Flux 0 or π in the extended Hubbard model on the triangular necklace

Spin-½ electrons move on an infinite one-dimensional lattice with sites A, B and C in each cell. Each cell's bonds, with the far end's cell offset in brackets, are of three types:
  α (in triangles): A–B, A–C, with t = 1, V = 3
  β (in triangles): B–C, with t = 1, V = 3
  γ (backbone): A–A(1), with t = 0.25, V = 0.75
Coordination numbers are 4 for A, and 2 for B and C.

  H = Σ_bonds [−t T_ij + V n_i n_j] + Σ_sites U d_i,

with T_ij = Σ_σ (c†_iσ c_jσ + h.c.), n_i = n_i↑ + n_i↓ and d_i = n_i↑ n_i↓. Here U = 5. In a second model t has the opposite sign on A–C, in every cell. Which has the lower ground-state energy per site e, at n = 1/3, 2/3, 1, 4/3 and 5/3 electrons per site?

Bounds are rounded outwards (lower ones down, upper ones up). Gaps come from the printed numbers.

Only the product of signs around a ring matters. The mean diagonal element of the k-th power of the matrix −t_ij sums closed walks of k steps. For k = 2 to 5 it is 49/24, −2, 2435/384 and −125/12 in the first model, and 49/24, 2, 2435/384 and 125/12 in the second, so rings of three sites tell them apart.

Lower bounds come from Anderson's argument. In a symmetry-averaged state equivalent terms have equal means, so one cell of H − μ Σ n_i has the same mean as any cluster operator h with the same total coefficient for each type of term. That mean is at least the lowest level of h over all particle numbers. The equivalent sites are B ~ C. In the second model the symmetries may change signs of c, so within a type a hopping on a reversed bond counts with a minus sign. The coefficients are optimized on the sites A0 B0 C0 A1, and then on A0 A1 B1 C1 A2 B2 C2 A3, there with T_ij and S_i·S_j allowed on further pairs (S_i the spin at i), in 6 s a point. Sites are named by position, so B1 is site B of cell 1. Upper bounds are from matrix-product states of bond dimension up to 56. The gap between the two is given relative to the energy that the upper bound gains over uncorrelated sites, filled at random so as to minimize just the on-site terms.

For the first model at n = 1, with sites numbered from 1 as listed, the coefficients on four sites, at μ = 8.466, round to
  h = −2(T_12 + T_13)/2 − T_23 − 0.25 T_14 + 4.903 d_1 + 0.097 d_4 + 10(d_2 + d_3)/2 + 6(n_1 n_2 + n_1 n_3)/2 + 3 n_2 n_3 + 0.75 n_1 n_4 − 7.98 n_1 − 0.486 n_4 − 16.932(n_2 + n_3)/2.
With 0, 1, 2, … electrons the lowest levels are about 0.00, −10.32, −17.11, −17.954, −17.954, −17.954, −14.58, −7.80, 3.20. The proved minimum gives e ≥ [−17.9537 + 8.466 × 3]/3 ≥ 2.4814.

For the second, the coefficients on four sites, at μ = 7.89, round to
  h = −T_12 + T_13 − T_23 − 0.25 T_14 + 4.4 d_1 + 0.6 d_4 + 5 d_2 + 5 d_3 + 3 n_1 n_2 + 3 n_1 n_3 + 3 n_2 n_3 + 0.75 n_1 n_4 − 7.42 n_1 − 0.47 n_4 − 7.89 n_2 − 7.89 n_3.
The levels are about 0.00, −8.89, −14.49, −16.236, −16.233, −15.58, −13.26, −5.06, 6.66. The proved minimum gives e ≥ [−16.2365 + 7.89 × 3]/3 ≥ 2.4778. A separate certificate, not shown, has less rounded coefficients, and its own minimum over all particle numbers gives 2.4787.

The table's other lower bounds, including all those on 8 sites, come from separate certificates that are not shown. Unless stated otherwise, what follows uses the better lower bound in each row.
n | model | lower bound, 4 sites | lower bound, 8 sites | upper bound | uncorrelated sites | gap
1/3 | first | −0.6530 | −0.6480 | −0.6475 | 0.3611 | 0.050%
1/3 | second | −0.3430 | −0.3369 | −0.3367 | 0.3611 | 0.029%
2/3 | first | −0.0807 | −0.0750 | −0.0747 | 1.4444 | 0.020%
2/3 | second | 0.4046 | 0.4146 | 0.4155 | 1.4444 | 0.087%
1 | first | 2.4814 | 2.4883 | 2.4887 | 3.2500 | 0.053%
1 | second | 2.4787 | 2.4972 | 2.4987 | 3.2500 | 0.20%
4/3 | first | 6.3214 | 6.3475 | 6.3495 | 7.4444 | 0.18%
4/3 | second | 5.8340 | 5.8419 | 5.8423 | 7.4444 | 0.025%
5/3 | first | 11.3418 | 11.3644 | 11.3660 | 12.3611 | 0.16%
5/3 | second | 11.1949 | 11.2113 | 11.2126 | 12.3611 | 0.11%

The second energy minus the first lies, at
  n = 1/3: between −0.3369 + 0.6475 = 0.3106 and −0.3367 + 0.6480 = 0.3113, so the first model is lower.
  n = 2/3: between 0.4146 + 0.0747 = 0.4893 and 0.4155 + 0.0750 = 0.4905, so the first model is lower.
  n = 1: between 2.4972 − 2.4887 = 0.0085 and 2.4987 − 2.4883 = 0.0104, so the first model is lower.
  n = 4/3: between 5.8419 − 6.3495 = −0.5076 and 5.8423 − 6.3475 = −0.5052, so the second model is lower.
  n = 5/3: between 11.2113 − 11.3660 = −0.1547 and 11.2126 − 11.3644 = −0.1518, so the second model is lower.
The 4-site bounds already decide n = 1/3, 2/3, 4/3 and 5/3. By continuity the two energies cross between n = 1 and 4/3.